Frustrating spins 1/2 on a sawtooth chain of 3 triangles

All 7 sites have spin s = 1/2. H = Σ J Sᵢ·Sⱼ over 9 bonds:
J = 2 on 1–3, 2–3, 5–6, 5–7
J = 1 on 3–4, 4–5
J = x on 1–2, 3–5, 6–7
As x rises from 0, bound the first point x* at which the ground state's total spin changes.

Bounds are rounded outwards (lower ones down, upper ones up), and the intercepts and slopes of the states' lines are rounded up. Percentages come from the printed bounds.

Write H = A + xB. For x ≤ 0, Lieb–Mattis applies to the sublattices {1,2,4,6,7} and {3,5}, of spins 5×1/2 = 5/2 and 2×1/2 = 1, so S = 3/2. Let E be the lowest energy with S = 3/2, and F that of the other 3 sectors. Certified diagonalization (<0.1 s) gives, at x = 0:
S | multiplets | energy ≥ | slope ⟨B⟩ ≤
1/2 | 14 | −4.129 | 0.446
3/2 | 14 | −4.319 | 0.573
5/2 | 6 | −1.001 | 0.751
7/2 | 1 | 2.499 | 0.751

Split B into solvable pieces:
  S₁·S₂ ≥ −(1/2)×(1/2 + 1) = −0.75; likewise S₆·S₇
  S₃·S₅ ≥ −(1/2)×(1/2 + 1) = −0.75
So B ≥ −2×0.75 − 0.75 = −2.25. By Weyl, F ≥ −4.129 − 2.25x while E's state at x = 0 gives E ≤ −4.318 + 0.573x, so x* ≥ 0.189/2.823 ≥ 0.0669.

E and F are concave, so they lie above their chords and below their states' lines ⟨A⟩ + x⟨B⟩. The spin holds while one of E's lines is under F's chords, and has changed once one of F's lines is under E's chords. A coarse scan first finds the spin changed at x = 1.5, so start there.
x = 1.5: E ≥ −3.546 with line −4.217 + 0.449x, and F ≥ −3.552 (S = 1/2) with line −4.03 + 0.32x.
  −4.217 + 0.449x minus F's chord is −0.088 at 0 and 0.0085 at 1.5, so x* ≥ 1.5×0.088/0.0965 ≥ 1.36.
  −4.03 + 0.32x minus E's chord is 0.289 at 0 and −0.004 at 1.5, so x* ≤ 1.5×0.289/0.293 ≤ 1.48.
x = 1.4: E ≥ −3.591 with line −4.232 + 0.459x, and F ≥ −3.584 (S = 1/2) with line −4.043 + 0.329x.
  [0, 1.4] is safe: at worst, at 1.4, −3.589 < −3.584.
  −4.232 + 0.459x minus F's chord is −0.0054 at 1.4 and 0.0085 at 1.5, so x* ≥ 1.4 + 0.1×0.0054/0.0139 ≥ 1.438.
  −4.03 + 0.32x minus E's chord is 0.009 at 1.4 and −0.004 at 1.5, so x* ≤ 1.4 + 0.1×0.009/0.013 ≤ 1.470.
x = 1.45: E ≥ −3.568 with line −4.225 + 0.454x, and F ≥ −3.568 (S = 1/2) with line −4.037 + 0.325x.
  −4.225 + 0.454x minus F's chord is −0.0054 at 1.4 and 0.0013 at 1.45, so x* ≥ 1.4 + 0.05×0.0054/0.0067 ≥ 1.440.
  −4.03 + 0.32x minus E's chord is 0.002 at 1.45 and −0.004 at 1.5, so x* ≤ 1.45 + 0.05×0.002/0.006 ≤ 1.467.
x = 1.445: E ≥ −3.5701 with line −4.2261 + 0.4541x, and F ≥ −3.5689 (S = 1/2) with line −4.0379 + 0.3247x.
  [1.4, 1.445] is safe: at worst, at 1.445, −3.5699 < −3.5689.
  −4.2261 + 0.4541x minus F's chord is −0.0010255 at 1.445 and 0.000345 at 1.45, so x* ≥ 1.445 + 0.005×0.0010255/0.0013705 ≥ 1.4487.
  −4.0379 + 0.3247x minus E's chord is 0.000915 at 1.45 and −0.00485 at 1.5, so x* ≤ 1.45 + 0.05×0.000915/0.005765 ≤ 1.4580.
x = 1.449: E ≥ −3.5683 with line −4.2255 + 0.4537x, and F ≥ −3.5676 (S = 1/2) with line −4.0374 + 0.3243x.
  [1.445, 1.449] is safe: at worst, at 1.449, −3.5681 < −3.5676.
  −4.2261 + 0.4541x minus F's chord is −0.0005091 at 1.449 and 0.000345 at 1.45, so x* ≥ 1.449 + 0.001×0.0005091/0.0008541 ≥ 1.4495.
  −4.0374 + 0.3243x minus E's chord is 0.000835 at 1.45 and −0.00495 at 1.5, so x* ≤ 1.45 + 0.05×0.000835/0.005785 ≤ 1.4573.
x = 1.4498: E ≥ −3.5679 with line −4.2254 + 0.4536x, and F ≥ −3.5674 (S = 1/2) with line −4.0373 + 0.3242x.
  [1.449, 1.4498] is safe: at worst, at 1.4498, −3.5677 < −3.5674.
  −4.2254 + 0.4536x minus F's chord is −0.00037072 at 1.4498 and 0.00032 at 1.45, so x* ≥ 1.4498 + 0.0002×0.00037072/0.00069072 ≥ 1.4499.
  −4.0373 + 0.3242x minus E's chord is 0.00079 at 1.45 and −0.005 at 1.5, so x* ≤ 1.45 + 0.05×0.00079/0.00579 ≤ 1.4569.

So 1.4499 ≤ x* ≤ 1.4569. The width is 0.48% of the lower end, and Weyl's bound reached 4.6% of that end. To first order in x, S = 1/2 would cross at (−4.129 + 4.319)/(0.573 − 0.446) ≈ 1.50. Classical spins start to cant near 0.500. Further diagonalization finds a ground state with S = 1/2 at x = 1.46, 1.5, 2, 3, 5 and 10.